Weighted clusters for the spin-1/2 Heisenberg model on a 1/8-depleted simple cubic lattice, J = (−0.5, 0.8, 0.4, 1)

Spins 1/2 sit on an infinite simple cubic lattice with 1/8 of its sites removed. Its 3D cell has seven sites (A1, A2, B1 to B4, C), and A2(1,0,0) is A2 shifted by (1,0,0) cells. Each cell's 18 bonds form four symmetry classes:
class 1, J₁ = −0.5: A1–A2, A1–A2(1,0,0) (making chains)
class 2, J₂ = 0.8: B1–B3, B1–B3(1,0,0), B2–B4, B2–B4(−1,0,0) (making chains)
class 3, J₃ = 0.4: A1–B1, A1–B2(1,1,0), A1–B3(0,0,−1), A1–B4, A2–B1(−1,0,−1), A2–B2, A2–B3, A2–B4(0,1,0) (making sheets)
class 4, J₄ = 1: B1–C, B2–C(−1,0,−1), B3–C(0,1,0), B4–C (making four-arm stars)
H = Σ J Sᵢ·Sⱼ counts each bond once, with ħ = 1. Bound the ground-state energy per site, e.

Bounds are rounded outwards (lower ones down, upper ones up). Unless stated otherwise, gaps and percentages come from the printed numbers.

Let c₁, c₂, c₃, c₄ be the means of ⟨S·S⟩ over each class. Then e = −(1/7)c₁ + (16/35)c₂ + (16/35)c₃ + (4/7)c₄. Adding angular momenta shows −c₁ ≥ −1/4 on a bond, 4c₄ ≥ −3/2 on a four-arm star (C, B1, B4, B3(0,−1,0), B2(1,0,1)) and 2c₂ + 2c₃ + c₄ ≥ −7/4 on a five-arm star (B1, A1, B3, C, B3(1,0,0), A2(1,0,1)). Multiplying by 1/7, 3/35 and 8/35 and summing gives e ≥ −0.5643.

Any state bounds e from above. These repeat a unit along the given cell vectors, perhaps with commuting or disjoint gates on top, so that interval arithmetic can evaluate them on the infinite lattice.
optimized unit | repeated by | e ≤
14 unentangled spins | (1,1,1) (1,0,0) (0,1,−1) | −0.3441
14 spins with 36 commuting gates exp(−iθSᶻSᶻ), one a bond, in local axes | (1,1,1) (1,0,0) (0,1,−1) | −0.4447
one 14-site cluster | (1,1,1) (1,0,0) (0,1,−1) | −0.4108
two 14-site clusters joined by six 4-site and one 3-site gate | (1,1,1) (1,1,−1) (1,−1,1) | −0.4355

For Anderson's cluster bound, spread one cell's total couplings, −1 for c₁, 3.2 for c₂, 3.2 for c₃ and 4 for c₄, over the matching terms in a cluster, to make an operator W. Averaged over its symmetry copies, ⟨W⟩ = 7e in the ground state, so e ≥ λ/7 for its lowest eigenvalue λ. The weights can be tuned, and other terms added with weights that cancel over equivalent places, since neither changes that average. These are five of 38 clusters tried with tuned weights, each the best trade-off of bound and simplicity in its size range, except IV, picked as a weaker contrast:
I, a class-3 bond with six of its nine neighbours: A1, B1, B4, C, A2, A2(1,0,0), B3, B3(1,0,0)
II, a class-3 bond with seven of its nine neighbours and one further site: A1, B1, B4, C, A2(1,0,1), A2, A2(1,0,0), B3, B3(1,0,0), B2(1,0,1)
III, B1 with its five neighbours and seven further sites: B1, C, B3(0,−1,0), A1, A2(1,0,1), B3, B3(1,0,0), B4, B2(1,0,1), A2, A1(0,0,1), A2(1,0,0), A1(1,0,1)
IV, a class-1 bond with nine of its ten neighbours and two further sites: A1, A2, A1(−1,0,0), B1, B4, B3(0,0,−1), B2(1,1,0), C, C(0,1,−1), B2, B3, B4(0,1,0), B1(−1,0,−1)
V, B1 with its five neighbours and nine further sites: B1, C, B3(0,−1,0), A1, A2(1,0,1), B3, B3(1,0,0), B4, B2(1,0,1), A2, A1(0,0,1), A2(1,0,0), A1(1,0,1), A2(0,−1,0), A1(0,−1,1)

The table has certified lower bounds on e, with the number of free weights in brackets. The gap is from a row's best bound to the best trial state's energy, relative to that energy's magnitude, 0.4447.
cluster | sites | bonds by class | equal weights | tuned weights | added pair terms | added four-site terms | gap | seconds
I | 8 | 2+2+4+2 | −0.6111 | −0.5623 (3) | −0.5543 (5) | −0.5521 (15) | 24% | 0.3
II | 10 | 2+2+6+3 | −0.5786 | −0.5240 (6) | −0.5076 (13) | −0.5068 (83) | 14% | 2
III | 13 | 4+2+8+4 | −0.5574 | −0.4997 (4) | −0.4909 (11) | not run | 10% | 1
IV | 13 | 2+4+8+4 | −0.6029 | −0.5780 (2) | −0.5669 (8) | not run | 27% | 0.9
V | 15 | 4+2+12+4 | −0.5639 | −0.4988 (6) | −0.4868 (19) | not run | 9.5% | 16
On V, tuned weights close 55% of the gap from −0.5639 and added pair terms 10%. The 10 sites of II beat the 13 of IV by 0.0601.

Number the sites of III from 1 to 13. Each row's terms share its weight evenly.
for | terms | equal weight | mean in a ground state of that W | tuned weight
c₁ | 4–10, 4–12, 5–11, 5–13 | −1 | 0.100 | −1
c₂ | 1–6, 1–7 | 3.2 | −0.460 | 3.2
c₃ | 1–4, 1–5 | 0.8 | −0.083 | 2.4
c₃ | 4–8, 5–9 | 0.8 | −0.578 | −0.2
c₃ | 6–10, 6–11, 7–12, 7–13 | 1.6 | −0.300 | 1
c₄ | 1–2 | 1 | −0.151 | 2.1
c₄ | 2–3 | 1 | −0.502 | 0.6
c₄ | 2–8, 2–9 | 2 | −0.333 | 1.3
Equal weights let c₃ be −0.578 on 4–8 but −0.083 on the equivalent 1–4. Tuning gives these two terms the weights −0.10 and 1.2, and both means become −0.291 in a mixture of the tuned W's lowest states. For total Sᶻ = 1/2, 3/2, 5/2, 7/2, 9/2, W's lowest levels are −3.4981, −3.4981, −3.4962, −3.4260, −3.1663, and no other sector goes below the least of them. With these rounded weights, interval Cholesky factorization proves W ≥ −3.4981, so e ≥ −0.4998. The table's −0.4997 comes from a separate certificate, with the weights tuned to seven decimals.

That optimum still tells apart operators that the lattice makes equivalent. Added terms equalize the sets (a), (b) and (c) in turn, each the best of up to four tried, using four of the seven further free weights.
set | added terms | mean just before its turn | weight
(a) | S·S on 1–10, 1–11, 1–12, 1–13 | 0.102 | −1.161
(a) | S·S on 4–6, 4–7, 5–6, 5–7 | 0.171 | 1.144
(a) | S·S on 8–10, 8–12, 9–11, 9–13 | 0.089 | 0.017
(b) | S·S on 1–8, 1–9 | 0.230 | −0.666
(b) | S·S on 3–8, 3–9 | 0.250 | 0.666
(c) | S·S on 1–3 | 0.217 | −0.336
(c) | S·S on 8–9 | 0.249 | 0.336
The eight earlier weights are now −1, 3.2, 2.885, −0.014, 0.329, 2.107, 0.625, 1.268. With this rounding, W ≥ −3.4374, so e ≥ −0.4911, a gain of 0.0087. With unrounded weights, the three steps bring 76%, 12% and 12% of the gain. The table's −0.4909 comes from a separate certificate, with all eleven free weights tuned to seven decimals.

The best lower bound is the table's entry for V with added pair terms, whose certificate isn't printed. So −0.4868 ≤ e ≤ −0.4447, which is 0.1006 to 0.1427 below the unentangled state's −0.3441. Diagonalizing 14 sites with periods (1,1,−1) (1,0,1) (0,1,0) gives an uncertified −0.3691, which the upper bound rules out for the infinite lattice.
uncertified mean | optimum of cluster V | best trial state | difference × coefficient in e
c₁ | 0.0752 | −0.0492 | 0.0178
c₂ | −0.3458 | −0.3138 | 0.0146
c₃ | −0.2458 | −0.2647 | −0.0086
c₄ | −0.3597 | −0.3278 | 0.0182
The last column adds up to 0.0420, which differs from cluster V's gap of 0.0421 owing to rounding.

Retuning cluster III, without added terms, at other values of J₁ gives these bounds, beside its uncertified means:
J₁ | e ≥ | c₁ | c₂ | c₃ | c₄
−1.1 | −0.5237 | 0.20 | −0.38 | −0.17 | −0.37
−0.9 | −0.5131 | 0.17 | −0.38 | −0.19 | −0.37
−0.7 | −0.5041 | 0.14 | −0.37 | −0.22 | −0.37
−0.3 | −0.5028 | −0.12 | −0.34 | −0.32 | −0.37
−0.1 | −0.5128 | −0.23 | −0.35 | −0.33 | −0.37
0.3 | −0.5471 | −0.35 | −0.36 | −0.31 | −0.36
Used as a trial state at another J₁, the original ground state has energy e + ((2/7)c₁)(J₁ + 0.5), which can't be below that row's bound. Since e ≤ −0.4447, J₁ = 0.3 gives c₁ ≥ (−0.5471 + 0.4447)/(8/35) ≥ −0.448.